A sum of squares for a cluster–Ising model on an infinite stub chain

Each site has a spin ½ with Pauli matrices X, Y, Z, and a string is a product of these. H is the sum of h over all shifts of the site numbers by multiples of 3. Enclose the ground-state energy per cell, e₀, for
  (a) h = −4Z₃X₄Z₅Z₆ − Z₁X₂ − Z₁X₃Z₄ + Y₁Y₂ + Y₁Y₃ + Y₃Y₄
  (b) h = −2Z₃X₄Z₅Z₆ − 2Z₁X₂ − 2Z₁X₃Z₄ + 3X₁X₂ + 3X₁X₃ + 3X₃X₄

Bounds are rounded outwards (lower ones down, upper ones up). Unless stated otherwise, percentages come from the rounded numbers as printed.

(a) Giving each term its own lowest eigenvalue, e₀ ≥ −9. The aim is to write the energy as a constant plus squares A†A, whose means cannot be negative. H is unchanged by shifts. Average the ground state over them, and write ≃ between operators that then have equal means. In A†A, two strings with real coefficients leave a cross term only if they commute, and a relative factor i reverses that. Take
  A₁ = 4Y₁Y₃ − Y₆Y₇ − 4iX₁X₂Y₃
    A₁†A₁ = 33 − 8Y₁Y₃Y₆Y₇ − 32Z₁X₂
  A₂ = 3 − 2Z₁X₃Z₄ + 2Y₄Y₅
    A₂² = 17 − 12Z₁X₃Z₄ + 12Y₄Y₅ ≃ 17 − 12Z₁X₃Z₄ + 12Y₁Y₂
  A₃ = 9 − 8Z₃X₄Z₅Z₆ + 2Y₁Y₃ + 2Y₆Y₇
    A₃² = 153 − 144Z₃X₄Z₅Z₆ + 36Y₁Y₃ + 36Y₆Y₇ + 8Y₁Y₃Y₆Y₇ ≃ 153 − 144Z₃X₄Z₅Z₆ + 36Y₁Y₃ + 36Y₃Y₄ + 8Y₁Y₃Y₆Y₇
Let W = A₁†A₁ + 3A₂² + A₃², and compare it with the energy term by term:
operator | coefficient in W | in 36h
Z₃X₄Z₅Z₆ | −144 | −144
Z₁X₂ | −32 | −36
Z₁X₃Z₄ | 3·(−12) = −36 | −36
Y₁Y₂ | 3·12 = 36 | 36
Y₁Y₃ | 36 | 36
Y₃Y₄ | 36 | 36
Y₁Y₃Y₆Y₇ | −8 + 8 = 0 | 0
1 | 33 + 3·17 + 153 = 237 | 0
So 36h ≃ W − 237 − 4Z₁X₂. As ⟨W⟩ ≥ 0 and no string's mean exceeds 1 in size, e₀ ≥ (−237 − 4)/36 = −241/36 ≥ −6.6945.

For an upper bound, start from the uniform mixture with Z₁X₂ = Z₃X₄Z₅Z₆ = 1, Y₁Y₂ = −1, repeated every three sites. With c = cos θ and s = sin θ, U = exp(iθG/2) has U†PU = cP + i·sPG if P anticommutes with G. Apply U, with all its repeats, in turn for
  G = Y₃X₄X₅, c₁ = 40/41, s₁ = −9/41
  G = X₁X₂Y₃, c₂ = 40/41, s₂ = −9/41
Only products of the fixed strings have nonzero means in the starting state, so ⟨Z₃X₄Z₅Z₆⟩ = ⟨Z₁X₂⟩ = c₁c₂ = 1600/1681, ⟨Z₁X₃Z₄⟩ = 0, ⟨Y₁Y₂⟩ = −1, ⟨Y₁Y₃⟩ = c₁s₂ = −360/1681, ⟨Y₃Y₄⟩ = s₁c₂ = −360/1681. This gives ⟨h⟩ = −4·(1600/1681) − 1600/1681 − 1 − 360/1681 − 360/1681 ≤ −6.1873.

Hence −6.6945 ≤ e₀ ≤ −6.1873, a gap of 8.2% of the trial energy's depth below the spectrum's mean (at 0). A ring of 12 sites gives −6.497 (uncertified). Of the unrounded lower bound's slack in that ring, in shares rounded to add up, the squares in turn hold 19%, 64%, 14%, and the leftover terms 3%.

(b) Term by term, e₀ ≥ −15. Average as before. Take
  A₁ = 3 − 3X₁X₄ − 2X₂X₃Z₄
    A₁² = 22 − 18X₁X₄ − 12X₂X₃Z₄
  A₂ = 6X₃X₄ + 2iX₃Y₄X₅ + 3X₃X₅ + 2X₃X₆ + iX₃Y₄X₆Z₇
    A₂†A₂ = 54 − 24Z₄X₅ + 36X₄X₅ + 24X₄X₆ − 12Z₄X₆Z₇ + 4X₅X₆Z₇ + 12X₅X₆ ≃ 54 − 24Z₁X₂ + 36X₁X₂ + 24X₁X₃ − 12Z₁X₃Z₄ + 4X₂X₃Z₄ + 12X₂X₃
  A₃ = Z₃X₄Z₅Z₆ − Z₄X₆Z₇ + 3X₆X₇ + 3X₂X₃
    A₃² = 20 − 2Z₃Y₄Z₅Y₆Z₇ − 6X₂X₃Z₄X₆Z₇ + 18X₂X₃X₆X₇
  A₄ = 6 − 2Z₃X₄Z₅Z₆ − Z₄X₆Z₇ + X₄X₆ + 3X₆X₇ − X₂X₃
    A₄² = 52 − 24Z₃X₄Z₅Z₆ − 12Z₄X₆Z₇ + 12X₄X₆ + 36X₆X₇ − 12X₂X₃ + 4Z₃Y₄Z₅Y₆Z₇ + 2X₂X₃Z₄X₆Z₇ + 6X₄X₇ − 2X₂X₃X₄X₆ − 6X₂X₃X₆X₇ ≃ 52 − 24Z₃X₄Z₅Z₆ − 12Z₁X₃Z₄ + 12X₁X₃ + 36X₃X₄ − 12X₂X₃ + 4Z₃Y₄Z₅Y₆Z₇ + 2X₂X₃Z₄X₆Z₇ + 6X₁X₄ − 2X₂X₃X₄X₆ − 6X₂X₃X₆X₇
Let W = A₁² + 3A₂†A₂ + A₃² + 3A₄²:
operator | in W | in 36h
Z₃X₄Z₅Z₆ | 3·(−24) = −72 | −72
Z₁X₂ | 3·(−24) = −72 | −72
Z₁X₃Z₄ | 3·(−12) + 3·(−12) = −72 | −72
X₁X₂ | 3·36 = 108 | 108
X₁X₃ | 3·24 + 3·12 = 108 | 108
X₃X₄ | 3·36 = 108 | 108
X₁X₄ | −18 + 3·6 = 0 | 0
X₂X₃Z₄ | −12 + 3·4 = 0 | 0
X₂X₃ | 3·12 + 3·(−12) = 0 | 0
Z₃Y₄Z₅Y₆Z₇ | −2 + 3·4 = 10 | 0
X₂X₃Z₄X₆Z₇ | −6 + 3·2 = 0 | 0
X₂X₃X₆X₇ | 18 + 3·(−6) = 0 | 0
X₂X₃X₄X₆ | 3·(−2) = −6 | 0
1 | 22 + 3·54 + 20 + 3·52 = 360 | 0
So 36h ≃ W − 360 − 10Z₃Y₄Z₅Y₆Z₇ + 6X₂X₃X₄X₆. Thus e₀ ≥ (−360 − 10 − 6)/36 = −94/9 ≥ −10.4445.

For an upper bound, take these blocks side by side (unnormalized, with Z = 1 on ↑), repeated every three sites:
  3|↑⟩ − 2|↓⟩ on site 1, with ⟨X₁⟩ = −12/13, ⟨Z₁⟩ = 5/13
  |↑⟩ + |↓⟩ on site 2, with ⟨X₂⟩ = 1, ⟨Z₂⟩ = 0
  |↑⟩ + |↓⟩ on site 3, with ⟨X₃⟩ = 1, ⟨Z₃⟩ = 0
A term's mean is the product of its parts' means in the blocks. This gives ⟨h⟩ = −2·(5/13) − 2·(5/13)·(5/13) + 3·(−12/13) + 3·(−12/13) + 3·(−12/13) = −1584/169 ≤ −9.3727.

Hence −10.4445 ≤ e₀ ≤ −9.3727, a gap of 11% of the trial energy's depth below the spectrum's mean (at 0). A ring of 12 sites gives −9.631. The squares hold 7%, 16%, 7%, 37%, and the leftover terms 33%.